The transverse-field Ising model on a strip of 8 edge-sharing triangles, at Γ = 2

With Pauli matrices on 10 sites, H = C − Γ Σ Xᵢ and C = Σ J ZᵢZⱼ over 17 bonds:
J = 1 on the path 1–2–…–10, 1–3, 2–4, 3–5, 4–6, 5–7, 6–8, 7–9, 8–10
Bound the lowest energy E₀.

Bounds are rounded outwards (lower ones down, upper ones up), and the values g(b) are rounded down before they are summed. Errors come from the printed bounds.

C is least, −9, in 2 configurations, such as {1,4,5,8,9} down, which frustrates 2–3, 4–5, 6–7, 8–9. So −9 − 10×2 = −29 ≤ E₀ ≤ −20, the energy with every X = 1. Give each site half of its bonds' energy, of size at most ½Σ|J|. Xᵢ anticommutes with that, so E₀ ≥ −2×√(2² + 1²) − 2×√(2² + 1.5²) − 6×√(2² + 2²) ≥ −26.443. That ignores frustration. Sharing out only 0.7C, and bounding the rest by C's minimum, E₀ ≥ −0.3×9 − 2×√(2² + 0.7²) − 2×√(2² + 1.05²) − 6×√(2² + 1.4²) ≥ −26.104.

No off-diagonal element is positive, so E₀ ≥ min Hψ/ψ over configurations, for any ψ > 0 (Barta). Take ψ = r^(C/2) with r = 0.819. If flipping site i raises C by 2bᵢ, then Hψ/ψ = Σ g(bᵢ) with g(b) = −b/2 − 2×0.819ᵇ, which is at least −2.9 at b = 4, −2.599 at 3, −2.342 at 2, −2.138 at 1, −2 at 0, −1.943 at −1, −1.982 at −2, −2.141 at −3, −2.446 at −4. The worst configuration at each value of C:
C | configurations | down spins of the worst | Hψ/ψ
−9 | 2 | {1,4,5,8,9} | 8g(2) + 2g(1) ≥ −23.012
−7 | 38 | {2,3,5,6,8,9} | 2g(4) + 2g(2) + 2g(1) + 4g(0) ≥ −22.76
−5 | 122 | {1,2,4,5,8} | 2g(4) + 2g(2) + 4g(0) + 2g(−1) ≥ −22.37
−3 | 196 | {1,4,7} | 2g(4) + g(2) + g(1) + 3g(0) + g(−1) + 2g(−2) ≥ −22.187
−1 | 212 | {2,3,6} | g(4) + 3g(2) + g(1) + g(0) + 3g(−2) + g(−3) ≥ −22.151
1 | 166 | {1,4,5} | 4g(2) + g(1) + g(0) + 2g(−2) + g(−3) + g(−4) ≥ −22.057
3 | 116 | {2,5} | g(4) + g(3) + 3g(0) + 3g(−2) + g(−3) + g(−4) ≥ −22.032
5 | 88 | {1,4} | g(4) + g(2) + g(1) + g(0) + 3g(−2) + g(−3) + 2g(−4) ≥ −22.359
7 | 42 | {2,3} | 2g(2) + g(1) + g(0) + 2g(−2) + g(−3) + 3g(−4) ≥ −22.265
9 | 18 | {2…9} | 2g(2) + 2g(−1) + 2g(−2) + 4g(−4) ≥ −22.318
11 | 18 | {2} | g(3) + g(0) + 3g(−2) + g(−3) + 4g(−4) ≥ −22.47
13 | 4 | {1} | g(2) + g(−1) + 2g(−2) + g(−3) + 5g(−4) ≥ −22.62
17 | 2 | {} | 2g(−2) + 2g(−3) + 6g(−4) ≥ −22.922
So Barta's bound is E₀ ≥ −23.012.

The eigenvector certifies −21.64341 ≤ E₀ ≤ −21.64340. It has mean X ≈ 0.93, and weight ≈ 0.013 on the 2 minima of C. Optimized Barta and Rayleigh bounds, with sizes counted after symmetry, and errors from that upper end relative to the 1.6434 that it gains below −20:
  log ψ ∝ C (1 parameter): −22.995 (82%) and −21.609 (2.1%)
  a weight per bond (9 parameters): −22.505 (52%) and −21.617 (1.6%)
  + ZᵢZⱼ at distance 2 (16 parameters, 0.1 s): −21.876 (14%) and −21.6415 (0.12%)
  + all ZᵢZⱼ (25 parameters): −21.773 (7.9%) and −21.64289 (0.031%)
  + any function of each bᵢ (32 parameters, 0.1 s): −21.684 (2.5%) and −21.64334 (<0.01%)
Minimizing ⟨H⟩ subject only to ⟨O†O⟩ ≥ 0 needs no enumeration. It gives −21.728 (5.1%; 80 moments) with O spanned by 1 and single Paulis, −21.728 (5.1%; 194 moments) with bond ZZ too and −21.6448 (0.085%; 1354 moments, 1 s) with all bond strings.

The two simple lower bounds at other fields, each retuned, with wC shared out among the sites and the rest bounded by C's minimum:
Γ | w | anticommutation ≥ | r | Barta ≥ | E₀ ≤
0.25 | 0.1 | −11.15 | 0.516 | −9.80 | −9.18
1 | 0.35 | −17.56 | 0.72 | −14.59 | −12.83
3 | 1 | −34.67 | 0.8662 | −32.21 | −31.17
10 | 1 | −101.52 | 0.9533 | −100.77 | −100.39